A bulk donor with spin–orbit coupling along one axis, in a Zeeman field

In effective atomic units, H = ½p² + 0.4σ_yp_z − σ_z − 1/r, with Pauli matrices σ. Enclose E, the lowest level with L_z = m = 0 and odd parity under z → −z combined with σ_z, in the 3D continuum.

Bounds are rounded outwards (lower ones down, upper ones up). Gaps and percentages come from the printed numbers.

Without the attraction, H₀ has the lowest band ½p² − √((0.4p_z)² + 1²). At its minimum the spin lies along the field, and the energy is E₀ = −1.

Absorbing the coupling into a matrix gauge field costs at most 0.16/2, so the diamagnetic inequality gives E ≥ −0.5 − 0.08 − 1 = −1.58. Giving 0.425p² to the attraction puts its lowest level in this sector, n = 1, at −0.5/0.85. Then the band of H₀ − 0.425p² starts at −0.4²/0.3 − 0.15·1²/0.32 = −481/480. Together, E ≥ −1.5904. From above, the trial function e^(−λr) with nℓ, spin = 1s, ↓ has ⟨H⟩ = 0.5λ² − λ + 1, and λ = 1 gives E ≤ 0.5.

To prove E ≥ ε, show that H − ε has no negative eigenvalue. For a share t of the kinetic energy, write H − ε = [t(p² + λ²)/2 − 1/r] + W. The bracket is diagonal in the Sturmians, which are Coulomb functions with the common exponent λ and ⟨1/r⟩ = 1. Its entries are tλn − 1, with n = radial nodes + ℓ + 1, so only the first few are negative. If W ≥ 0, then W ≥ WP(PWP)⁻¹PW for any projector P (Aronszajn), and with P on a few Sturmians that leaves a finite matrix. For one function φ, with w = ⟨s, Wφ⟩ on each Sturmian s, the determinant changes sign, so that one negative eigenvalue is lifted, if ⟨φ, Wφ⟩ + Σw²/(tλn − 1) < 0. Sturmians left out of a table have w = 0.

Take t = 0.87, λ = 0.7 and ε = −1.235. Then the band of H₀ − 0.435p² starts at −0.4²/0.26 − 0.13·1²/0.32 = −425/416. That is at least ε + tλ²/2 = −1.02185, so W ≥ 0. For the single Sturmian φ with nℓ, spin = 1s, ↓,
  Wφ = [0.091/r + 0.99 + 0.4σ_yp_z − σ_z]φ.
The table has each operator's element between s and φ at λ = 1. By scaling, w is their sum with the weights 0.99/0.7 ≈ 1.4143, 0.4 and −1/0.7 ≈ −1.4286, plus 0.091 for s = φ.
s (nℓ, spin) | overlap | σ_yp_z | σ_z | w | tλn − 1 | w²/(tλn − 1)
1s, ↓ | 1 | 0 | −1 | 2.9339 | −0.391 | −22.015
2s, ↓ | −√2/2 | 0 | √2/2 | −2.0102 | 0.218 | 18.536
2p, ↑ | 0 | √2/2 | 0 | 0.28284 | 0.218 | 0.36697
The last column and ⟨φ, Wφ⟩ = 2.9339 add up to −0.18 < 0. That lifts the bracket's only negative entry, so E ≥ −1.235.

Now P takes all Sturmians with n ≤ N. The upper bound is Rayleigh–Ritz's in the same shells, with its own λ, and both are checked in interval arithmetic.
N | functions | λ | t | lower | upper | gap/binding | seconds, given λ
1 | 1 | 0.75 | 0.81 | −1.23 | 0.5 | 12 | 0.009
2 | 3 | 0.6 | 0.84 | −1.152 | −1.1334 | 0.13 | 0.009
3 | 6 | 0.7 | 0.57 | −1.1411 | −1.13908 | 0.014 | 0.009
5 | 15 | 0.8 | 0.43 | −1.139682 | −1.1396506 | 2.2e-4 | 0.01
7 | 28 | 0.8 | 0.43 | −1.13965991 | −1.13965933 | 4.2e-6 | 0.01
10 | 55 | 0.8 | 0.43 | −1.1396595022 | −1.1396594989 | 2.4e-8 | 0.01
The binding energy obeys 0.1396594989 ≤ E₀ − E ≤ 0.1396595022, and relative gaps use its lower end. The earlier lower bounds fall short of the best upper one by 315% (diamagnetic inequality), 323% (shared kinetic energy) and 68% (one-function projection).

Perturbation theory from −1/2 adds 1 at first order, and −0.08 (ℓ = 1) at second order. Its total, 0.42, is above the best upper bound by 1120% of the binding energy.

Keeping only the lowest angular momenta, at N = 5 and the same λ, with t searched afresh:
max ℓ | its weight in ψ at N = 10 (uncertified) | lower | upper
0 | 0.0060 | −1.21 | 0.6
1 | 0.9895 | −1.183 | −1.1336
2 | 0.0030 | −1.14019 | −1.13938
3 | 0.0015 | −1.13982 | −1.139640

The best Ritz function's moments (uncertified), with the first trial's in brackets, are ⟨1/r⟩ ≈ 0.282 (1.00), ⟨r⟩ ≈ 4.47 (1.50), ⟨σ_yp_z⟩ ≈ −0.0822 (0) and ⟨σ_z⟩ ≈ 0.982 (−1.00).

Varying the Zeeman field:
Zeeman field | E₀ | binding at least | at most
0 | −0.08 | 0.49999 | 0.50001
0.5 | −0.5 | 0.16270 | 0.16271
1 | −1 | 0.13965 | 0.13966
2 | −2 | 0.13158 | 0.13159
4 | −4 | 0.12813 | 0.12815

The sector's lowest level of H + gσ_z is concave in g, and its slope is the mean ⟨σ_z⟩. So the chords between lower bounds at ±g and E ≤ −1.1396594989 enclose that mean.
g | lower at g | lower at −g | mean ≥ | ≤
0.3 | −0.8482012549 | −1.4357150013 | 0.971 | 0.987
0.03 | −1.1102200862 | −1.1691387797 | 0.9813 | 0.9827
0.003 | −1.1367136939 | −1.1426057085 | 0.98193 | 0.98207